Three lower bounds compared for a Coulomb-plus-quadratic potential in two dimensions

(a) A particle in two dimensions has H = −∇² + V with V = 2r² − 1/r (ħ²/2m = 1). E₀ is its lowest energy with angular momentum ℓ = 1. Bound E₀ by a solvable potential, by a factorization and by Temple's inequality.
(b) As in (a), with V = 2r² − 6/r.

Bounds are rounded outwards (lower ones down, upper ones up), and energy variances are rounded up. Gaps, percentages and ratios of misses come from the rounded numbers as printed.

(a) Writing ψ = re^(iθ)f(r) makes f a radial function in 4 dimensions, with ∇²f = f″ + 3f′/r and weight r³.

The isotonic potential V₀ = 19881r²/10000 − 3759/(10000r²) has levels eₙ = (141/100)(4n + 179/50). Since
  r²(V − V₀ + 2/3) = 119r⁴/10000 + 2r²/3 − r + 3759/10000 = (2500/3759)(r − 3759/5000)² + 119r⁴/10000 + 2r²/1253 ≥ 0
min–max gives E₀ ≥ 25239/5000 − 2/3 = 65717/15000.

For real W(r), integrating ‖f′ + Wf‖² by parts gives H = A†A + U, with A = d/dr + W and U = V + div W − W², where div W = W′ + 3W/r (it is enough to treat f that vanish near r = 0). As A†A ≥ 0, E₀ ≥ inf U, and a number lies under U if the difference can be written with no negative term. With W = br + a, U = (2 − b²)r² − 2abr + 4b − a² + (3a − 1)/r, and inf U is largest near a = 0.333 and b = 1.27. For W = 19r/15 + 1/3,
  div W = 76/15 + 1/r and W² = 361r²/225 + 38r/45 + 1/9
  U = 89r²/225 − 38r/45 + 223/45
  U − 9/2 = 89r²/225 − 38r/45 + 41/90 = (89/225)(r − 95/89)² + 13/2670 ≥ 0
so E₀ ≥ 9/2 = 4.5.

Let E₁ be the next level in this sector. The isotonic potential V₀ = 49r²/25 − 9/(25r²) has levels eₙ = (7/5)(4n + 18/5). Since
  r²(V − V₀ + 3/4) = r⁴/25 + 3r²/4 − r + 9/25 = (25/36)(r − 18/25)² + r⁴/25 + r²/18 ≥ 0
min–max gives E₁ ≥ 266/25 − 3/4 = 989/100 > 29/3. If E₁ ≥ ρ, then (H − E₀)(H − ρ) ≥ 0, so a state of mean energy η < ρ and variance σ² gives Temple's bounds η − σ²/(ρ − η) ≤ E₀ ≤ η.

For f = φ = e^(−5r/3), (H + 25/9)f = (2r² + 4/r)φ. Averaging over the normalized φ², ⟨rⁿ⁺¹⟩/⟨rⁿ⟩ = 3(n + 4)/10, so ⟨1/r²⟩ = 50/27, ⟨1/r⟩ = 10/9, ⟨r⟩ = 6/5, ⟨r²⟩ = 9/5 and ⟨r⁴⟩ = 1701/250. Then
  (f, (H + 25/9)f) = ⟨2r² + 4/r⟩ = 18/5 + 40/9 = 362/45
  ‖(H + 25/9)f‖² = ⟨4r⁴ + 16r + 16/r²⟩ = 3402/125 + 96/5 + 800/27 = 256654/3375
so η = −25/9 + 362/45 = 79/15 and σ² = 256654/3375 − (362/45)² < 11.4. Thus E₀ ≥ 79/15 − 11.4/(29/3 − 79/15) = 883/330 > 2.67.

So 4.50 ≤ E₀ ≤ 5.27, a gap of 25% of the kinetic energy (3.13). Numerically (uncertified) E₀ ≈ 4.568. On the same scale the lower bounds 4.38, 4.50 and 2.67 miss it by 6.0%, 2.2% and 61%, and the upper by 22%. Here the factorization comes 0.188/0.068 ≈ 2.8 times closer than the solvable potential.

(b) The Coulomb potential V₀ = −15/(2r) has levels eₙ = −225/(4(2n + 3)²). Since
  r(V − V₀ − 31/10) = 2r³ − 31r/10 + 3/2 = 2r(r − 2/3)² + (8/3)(r − 3/4)² + r/90 ≥ 0
min–max gives E₀ ≥ −25/4 + 31/10 = −63/20.

With W = kr + b + a/r, U = (2 − k²)r² − 2bkr − 2ak − b² + 4k + (−2ab + 3b − 6)/r + (2a − a²)/r², and inf U is largest near a = 0.0403, b = 1.80 and k = 0.848. For W = 5r/6 + 11/6 + 1/(40r),
  div W = 10/3 + 11/(2r) + 1/(20r²) and W² = 25r²/36 + 55r/18 + 245/72 + 11/(120r) + 1/(1600r²)
  U = 47r²/36 − 55r/18 − 5/72 − 71/(120r) + 79/(1600r²)
  r²(U + 473/200) = 47r⁴/36 − 55r³/18 + 1033r²/450 − 71r/120 + 79/1600 = (r − 1/5)²[(47/36)(r − 228/235)² + 1/940] + r/600 + 7/40000 ≥ 0
so E₀ ≥ −473/200 = −2.365.

The Coulomb potential V₀ = −12/r has levels eₙ = −144/(2n + 3)². Since
  r(V − V₀ − 54/7) = 2r³ − 54r/7 + 6 = 2r(r − 1)² + 4(r − 17/14)² + 5/49 ≥ 0
min–max gives E₁ ≥ −144/25 + 54/7 = 342/175 > 7/4.

For f = (1 + r)φ with φ = e^(−3r), (H + 2)f = (2r³ + 2r² − 7r + 2)φ. Averaging over the normalized φ², ⟨rⁿ⁺¹⟩/⟨rⁿ⟩ = (n + 4)/6, so ⟨r⟩ = 2/3, ⟨r²⟩ = 5/9, ⟨r³⟩ = 5/9, ⟨r⁴⟩ = 35/54, ⟨r⁵⟩ = 70/81 and ⟨r⁶⟩ = 35/27. Then
  ‖f‖² = ⟨r² + 2r + 1⟩ = 5/9 + 4/3 + 1 = 26/9
  (f, (H + 2)f) = ⟨2r⁴ + 4r³ − 5r² − 5r + 2⟩ = 35/27 + 20/9 − 25/9 − 10/3 + 2 = −16/27
  ‖(H + 2)f‖² = ⟨4r⁶ + 8r⁵ − 24r⁴ − 20r³ + 57r² − 28r + 4⟩ = 140/27 + 560/81 − 140/9 − 100/9 + 95/3 − 56/3 + 4 = 197/81
so η = −2 + (−16/27)/(26/9) = −86/39 and σ² = (197/81)/(26/9) − (8/39)² = 811/1014. Thus E₀ ≥ −86/39 − (811/1014)/(7/4 + 86/39) = −4456/1851 > −2.408.

So −2.365 ≤ E₀ ≤ −2.205, a gap of 2.5% of the kinetic energy (6.40). Numerically (uncertified) E₀ ≈ −2.2823. On the same scale the lower bounds −3.150, −2.365 and −2.408 miss it by 14%, 1.3% and 2.0%, and the upper by 1.2%. Here the factorization comes 0.1257/0.0827 ≈ 1.5 times closer than Temple's inequality.